Bounds on the magnetization curve of the mixed-spin (1, 1/2) Heisenberg antiferromagnet on a 3/8-depleted triangular lattice, J = (1, 1, 1)

Spins 1 (A sites) and 1/2 (B and C sites) sit on an infinite triangular lattice with 3/8 of its sites removed. Its 2D cell has five sites (A1, A2, B1, B2, C), and B2(−1,0) is B2 shifted by (−1,0) cells. Each cell's seven bonds form three symmetry classes:
class 1, J₁ = 1: A1–B2, A1–B2(−1,0), A2–B1, A2–B1(−1,0) (making chains)
class 2, J₂ = 1: A1–C, A2–C (making three-site paths)
class 3, J₃ = 1: B1–B2(0,−1) (making dimers)
H = Σ J Sᵢ·Sⱼ − h Σ Sᶻᵢ counts each bond once, with ħ = 1. Bound the ground-state energy per site e at every h ≥ 0, and the field h* at which all spins become polarized.

Decimal bounds and ranges are rounded outwards (lower ends down, upper ends up). Gaps come from the rounded bounds.

Let c₁, c₂, c₃ be the mean of ⟨S·S⟩ over each class, and m that of ⟨Sᶻ⟩, which by site letter is m = (2/5)m(A) + (2/5)m(B) + (1/5)m(C). Then e = (4/5)c₁ + (2/5)c₂ + (1/5)c₃ − hm. A piece with total spin T has Tᶻ ≤ T, so any rising line under its levels, plotted against T, is an operator inequality in Tᶻ. Averaged over the piece's symmetry copies, it holds for these means in any state. S₁, S₂, … are a piece's spins as listed, and a sum of spins shares its letter with its quantum number.

The bond B2–A1 has levels −1, 1/2 at T = 1/2, 3/2, so c₁ ≥ max[−1, (3/2)m(A) + (3/2)m(B) − 7/4].
The bond C–A1 likewise gives c₂ ≥ max[−1, (3/2)m(A) + (3/2)m(C) − 7/4].
The bond B1–B2(0,−1) has levels −3/4, 1/4 at T = 0, 1, so c₃ ≥ max[−3/4, 2m(B) − 3/4].
(a) On the two-arm star {A1, B2, C}, K = S₂+S₃ and T = S₁+K give S₁·K = (1/2)T(T+1) − (1/2)K(K+1) − 1. Its lowest level for each T is −2, −1, 1 at T = 0, 1, 2, and Tᶻ averages to m(A) + m(B) + m(C). So
  c₁ + c₂ ≥ max[−2, m(A) + m(B) + m(C) − 2, 2m(A) + 2m(B) + 2m(C) − 3].
(b) On the three-arm star {B1, B2(0,−1), A2, A2(1,0)}, K = S₂+S₃+S₄ and T = S₁+K give S₁·K = (1/2)T(T+1) − (1/2)K(K+1) − 3/8. Its lowest level for each T is −3/4, −5/4, −7/4, 5/4 at T = 0, 1, 2, 3, and Tᶻ averages to 2m(A) + 2m(B). So
  2c₁ + c₃ ≥ max[−7/4, 6m(A) + 6m(B) − 31/4].
(c) On the two-arm star {C, A1, A2}, K = S₂+S₃ and T = S₁+K give S₁·K = (1/2)T(T+1) − (1/2)K(K+1) − 3/8. Its lowest level for each T is −1, −3/2, 1 at T = 1/2, 3/2, 5/2, and Tᶻ averages to 2m(A) + m(C). So
  2c₂ ≥ max[−3/2, 5m(A) + (5/2)m(C) − 21/4].
(d) The two-arm star {B1, A2, A2(1,0)} has the levels of (c), and Tᶻ averages to 2m(A) + m(B). So
  2c₁ ≥ max[−3/2, 5m(A) + (5/2)m(B) − 21/4].

Minimizing e under these, with c₁ ≤ 1/2, c₂ ≤ 1/2, c₃ ≤ 1/4, |m(A)| ≤ 1, |m(B)| ≤ 1/2 and |m(C)| ≤ 1/2, gives a broken line:
h | optimal c₁, c₂, c₃ | optimal m(A), m(B), m(C) | e ≥
0 to 6/5 | −3/4, −3/4, −1/4 | 5/12, 1/4, −1/6 | −19/20 − (7/30)h
6/5 to 30/13 | −13/24, −3/4, −2/3 | 55/72, 1/24, −7/72 | −13/15 − (109/360)h
30/13 to 60/17 | −3/5, −2/5, −11/20 | 2/3, 1/10, 7/30 | −3/4 − (53/150)h
60/17 to 25/6 | −7/13, 2/13, −35/52 | 10/13, 1/26, 1/2 | −131/260 − (11/26)h
above 25/6 | 1/2, 1/2, 1/4 | 1, 1/2, 1/2 | 13/20 − (7/10)h
As e is concave in h, and its slope is at least −7/10, only the corners need proof, each by a positive combination of the inequalities:
  h = 0: e = (1/5)(2c₁ + c₃) + (2/5)c₂ + (2/5)c₁ ≥ −7/20 − 3/10 − 3/10 = −19/20
  h = 6/5: e = (2/25)(2c₁ − 3m(A) − 3m(B)) + (6/25)(c₁ + c₂ − m(A) − m(B) − m(C)) + (1/5)(2c₁ + c₃) + (4/25)c₂ ≥ −7/25 − 12/25 − 7/20 − 3/25 = −123/100
  h = 30/13: e = (2/13)(2c₁ − 3m(A) − 3m(B)) + (4/65)(2c₂ − 3m(A) − 3m(C)) + (6/65)(c₃ − 2m(B)) + (18/65)(c₁ + c₂ − m(A) − m(B) − m(C)) + (7/65)(2c₁ + c₃) ≥ −7/13 − 14/65 − 9/130 − 36/65 − 49/260 = −407/260
  h = 60/17: e = (4/17)(2c₁ − 3m(A) − 3m(B)) + (8/85)(2c₂ − 3m(A) − 3m(C)) + (12/85)(c₃ − 2m(B)) + (18/85)(c₁ + c₂ − 2m(A) − 2m(B) − 2m(C)) + (1/17)(2c₁ + c₃) ≥ −14/17 − 28/85 − 9/85 − 54/85 − 7/68 = −679/340
  h = 25/6: e = (1/6)(−m(C)) + (1/3)(2c₁ − 3m(A) − 3m(B)) + (2/15)(2c₂ − 3m(A) − 3m(C)) + (1/5)(c₃ − 2m(B)) + (2/15)(c₁ + c₂ − 2m(A) − 2m(B) − 2m(C)) ≥ −1/12 − 7/6 − 7/15 − 3/20 − 2/5 = −34/15

Trial states give upper bounds. In the cone state the spins have azimuth 0° at A1, 0° at A2, 180° at B1, 180° at B2, 180° at C, advancing by 0° and 180° per cell along the axes, and one polar angle θ. So e ≤ −(13/20) sin²θ + (13/20) cos²θ − (7/10)h cos θ, which is least at cos θ = (7/26)h, up to 1.
State 1 has all spins up: c₁ = 1/2, c₂ = 1/2, c₃ = 1/4 and m = 7/10, so e ≤ 13/20 − (7/10)h.

The pieces are added one at a time below. Gaps are relative to 0.650, the size of the trial energy at h = 0. The last column is what the inequalities allow once e is at most the trial energy, before that is rounded.
h | e ≥ from bonds | with (a) | with (b) | with (c) | with (d) | e ≤ | gap | m over its saturated value
0 | −1.350 | −1.350 | −1.150 | −1.050 | −0.950 | −0.650 (cone) | 46% | ≤ 0.55
1 | −1.550 | −1.450 | −1.250 | −1.200 | −1.184 | −0.744 (cone) | 68% | ≤ 0.69
2 | −1.750 | −1.550 | −1.484 | −1.473 | −1.473 | −1.026 (cone) | 69% | 0.05 to 0.82
3 | −2.050 | −1.850 | −1.810 | −1.810 | −1.810 | −1.498 (cone) | 48% | 0.26 to 0.95
4 | −2.350 | −2.200 | −2.197 | −2.197 | −2.197 | −2.150 (state 1) | 7.2% | 0.49 to 1.00

Above h = 25/6 the lower bound equals the polarized state's energy, so h* ≤ 25/6. The cone is lower than that state up to h = 26/7. Small tilts εu, with u = −1, −1, 2, 2, 1 on A1, A2, B1, B2, C and reversed with each step along the second axis, do better. As Σ(uᵢ − uⱼ)² is 36, 8 and 16 by class, they change a cell's energy by ε²/2 times hΣSᵢuᵢ² − ΣJSᵢSⱼ(uᵢ − uⱼ)² = (13/2)h − 26, which is negative for h < 4. So 4.000 ≤ h* ≤ 4.167.